Bounds from concavity in the extended Hubbard model on the dimerized chain at n = 1

Spin-½ electrons move on an infinite one-dimensional lattice with sites A and B in each cell. Each cell's bonds, with the far end's cell offset in brackets, are of two types:
  α (strong): A–B, with t = 1, V = 0.5
  β (weak): B–A(1), with t = 0.7, V = 0.35
Each site has two bonds.

  H = Σ_bonds [−t T_ij + V q_i q_j] + Σ_sites (U/2) q_i²,

with T_ij = Σ_σ (c†_iσ c_jσ + h.c.) and q_i = n_i − 1. Here U = 4. There is n = 1 electron per site, and e is the ground-state energy per site. Let x = 0.7 be the hopping on the β bonds. What do energy bounds at other values of x prove about w = ⟨∂H/∂x⟩ per site, in any ground state at x = 0.7?

Bounds on e and w are rounded outwards (lower ones down, upper ones up). Gaps come from the printed numbers.

Here w = −0.5⟨T_ij on β bonds⟩, averaged over equivalent terms. The ground state at x = 0.7 is a trial state at any other x, so e(x) ≤ e(0.7) + (x − 0.7)w. A lower bound at a larger x therefore limits w from below, and one at a smaller x from above.

Lower bounds come from Anderson's argument. In a symmetry-averaged state equivalent terms have equal means, so one cell of H has the same mean as any cluster operator h with the same total coefficient for each type of term. That mean is at least the lowest level of h over all particle numbers. All sites are equivalent. The coefficients are optimized on the sites A0 B0 A1 B1, and then on A0 B0 A1 B1 A2 B2 A3 B3, there with T_ij and S_i·S_j allowed on further pairs (S_i the spin at i), in 7 s a point. Sites are named by position, so B1 is site B of cell 1. Upper bounds are from matrix-product states of bond dimension up to 56. The gap between the two is given relative to the energy that the upper bound gains over uncorrelated sites, filled at random so as to minimize just the on-site terms. These have energy 0.

At x = 0.7, with sites numbered from 1 as listed, the coefficients on four sites round to
  h = −(T_12 + T_34)/2 − 0.7 T_23 + 0.46(q_1² + q_4²)/2 + 3.54(q_2² + q_3²)/2 + 0.5(q_1 q_2 + q_3 q_4)/2 + 0.35 q_2 q_3.
With 0, 1, 2, … electrons the lowest levels are about 4.85, 1.69, −0.35, −0.81, −1.161, −0.81, −0.35, 1.69, 4.85. The proved minimum gives e ≥ −1.1609/2 ≥ −0.5805.

At x = 1.4, the coefficients on four sites round to
  h = −(T_12 + T_34)/2 − 1.4 T_23 + 0.27(q_1² + q_4²)/2 + 3.73(q_2² + q_3²)/2 + 0.5(q_1 q_2 + q_3 q_4)/2 + 0.35 q_2 q_3.
The levels are about 4.85, 0.91, −1.53, −1.82, −2.002, −1.82, −1.53, 0.91, 4.85. The proved minimum gives e ≥ −2.0018/2 = −1.0009.

The table's other lower bounds, including all those on 8 sites, come from separate certificates that are not shown. Unless stated otherwise, what follows uses the better lower bound in each row.
x | lower bound, 4 sites | lower bound, 8 sites | upper bound | gap
0 | −0.4542 | −0.4540 | – | –
0.175 | −0.4610 | −0.4579 | – | –
0.35 | −0.4824 | −0.4701 | −0.4699 | 0.043%
0.525 | −0.5212 | −0.4917 | – | –
0.7 | −0.5805 | −0.5255 | −0.5228 | 0.52%
1.05 | −0.7608 | −0.6598 | – | –
1.4 | −1.0009 | −0.8980 | −0.8885 | 1.1%
2.1 | −1.5679 | −1.4804 | – | –
2.8 | −2.1887 | −2.1145 | – | –

The chords from x = 0.7 are:
  to 0: w ≤ (−0.5228 + 0.4540)/0.7 ≤ −0.098
  to 0.175: w ≤ (−0.5228 + 0.4579)/0.525 ≤ −0.123
  to 0.35: w ≤ (−0.5228 + 0.4701)/0.35 ≤ −0.150
  to 0.525: w ≤ (−0.5228 + 0.4917)/0.175 ≤ −0.177
  to 1.05: w ≥ (−0.6598 + 0.5228)/0.35 ≥ −0.392
  to 1.4: w ≥ (−0.8980 + 0.5228)/0.7 ≥ −0.536
  to 2.1: w ≥ (−1.4804 + 0.5228)/1.4 ≥ −0.684
  to 2.8: w ≥ (−2.1145 + 0.5228)/2.1 ≥ −0.758
So −0.392 ≤ w ≤ −0.177, from x = 1.05 and 0.525. The trial state has −0.218 (uncertified). With four sites the range is −0.680 to −0.117.

At x = 0.35 the best chords go to 0.525 and 0.175: w ≥ (−0.4917 + 0.4699)/0.175 ≥ −0.125 and w ≤ (−0.4699 + 0.4579)/0.175 ≤ −0.068, against −0.093 in the trial state.
At x = 1.4 the best chords go to 2.1 and 1.05: w ≥ (−1.4804 + 0.8885)/0.7 ≥ −0.846 and w ≤ (−0.8885 + 0.6598)/0.35 ≤ −0.653, against −0.776 in the trial state.
Thus w falls by at least 0.528 from x = 0.35 to 1.4. Concavity also fills in the table: e(0.875) is at least the average of −0.5255 and −0.6598, so at least −0.5927, and at most −0.5228 + 0.175 × (−0.177) ≤ −0.5537.